Frustrating spins 1/2 and 1 on a triangular cupola

Sites 1…6 have spin s = 1; sites 7, 8, 9 have spin s = 1/2. H = Σ J Sᵢ·Sⱼ over 15 bonds:
J = 2 on 1–7, 2–7, 3–8, 4–8, 5–9, 6–9
J = −1 on 1–6, 2–3, 4–5
J = x on 1–2, 3–4, 5–6, 7–8, 7–9, 8–9
As x rises from 0, bound the first point x* at which the ground state's total spin changes.

Bounds are rounded outwards (lower ones down, upper ones up), and the intercepts and slopes of the states' lines are rounded up. Percentages come from the printed bounds.

Write H = A + xB. For x ≤ 0, Lieb–Mattis applies to the sublattices {1…6} and {7,8,9}, of spins 6×1 = 6 and 3×1/2 = 3/2, so S = 9/2. Let E be the lowest energy with S = 9/2, and F that of the other 7 sectors. Certified diagonalization (<0.1 s) gives, at x = 0:
S | multiplets | energy ≥ | slope ⟨B⟩ ≤
1/2 | 178 | −9.652 | 0.729
3/2 | 272 | −9.807 | 1.080
5/2 | 258 | −10.233 | 1.462
7/2 | 177 | −10.849 | 2.248
9/2 | 90 | −11.576 | 3.406
11/2 | 33 | −6.866 | 3.635
13/2 | 8 | −2.001 | 3.751
15/2 | 1 | 2.999 | 3.751

Split B into solvable pieces, with S(…) summing spins:
  0.5 S(7,8,9)² ≥ 0.5×(1/2)×(3/2) = 0.375
  S₁·S₂ ≥ −1×(1 + 1) = −2; likewise S₃·S₄ and S₅·S₆
Subtract the squares' s(s+1) terms, 1.5×0.75 = 1.125. So B ≥ 0.375 − 3×2 − 1.125 = −6.75. By Weyl, F ≥ −10.849 − 6.75x while E's state at x = 0 gives E ≤ −11.575 + 3.406x, so x* ≥ 0.726/10.156 ≥ 0.0714.

E and F are concave, so they lie above their chords and below their states' lines ⟨A⟩ + x⟨B⟩. The spin holds while one of E's lines is under F's chords, and has changed once one of F's lines is under E's chords. A coarse scan first finds the spin changed at x = 1, so start there.
x = 1: E ≥ −8.254 with line −11.462 + 3.209x, and F ≥ −10.727 (S = 1/2) with line −7.805 − 2.921x.
  −11.575 + 3.406x minus F's chord is −0.726 at 0 and 2.558 at 1, so x* ≥ 1×0.726/3.284 ≥ 0.22.
  −7.805 − 2.921x minus E's chord is 3.771 at 0 and −2.472 at 1, so x* ≤ 1×3.771/6.243 ≤ 0.61.
x = 0.5: E ≥ −9.891 with line −11.554 + 3.328x, and F ≥ −9.868 (S = 7/2) with line −10.716 + 1.699x.
  [0, 0.5] is safe: at worst, at 0.5, −9.890 < −9.868.
  −11.554 + 3.328x minus F's chord is −0.022 at 0.5 and 2.501 at 1, so x* ≥ 0.5 + 0.5×0.022/2.523 ≥ 0.504.
  −10.716 + 1.699x minus E's chord is 0.0245 at 0.5 and −0.763 at 1, so x* ≤ 0.5 + 0.5×0.0245/0.7875 ≤ 0.516.
x = 0.52: E ≥ −9.8241 with line −11.5524 + 3.324x, and F ≥ −9.8338 (S = 7/2) with line −10.7072 + 1.6799x.
  −11.5524 + 3.324x minus F's chord is −0.0224 at 0.5 and 0.00988 at 0.52, so x* ≥ 0.5 + 0.02×0.0224/0.03228 ≥ 0.5138.
  −10.7072 + 1.6799x minus E's chord is 0.02375 at 0.5 and −0.009552 at 0.52, so x* ≤ 0.5 + 0.02×0.02375/0.033302 ≤ 0.5143.

So 0.5138 ≤ x* ≤ 0.5143. The width is 0.097% of the lower end, and Weyl's bound reached 14% of that end. To first order in x, S = 7/2 would cross at (−10.849 + 11.576)/(3.406 − 2.248) ≈ 0.628. Classical spins start to cant near 0.460. Further diagonalization finds a ground state with S = 7/2 at x = 0.516; S = 1/2 at x = 1, 1.5, 2, 3, 5 and 10.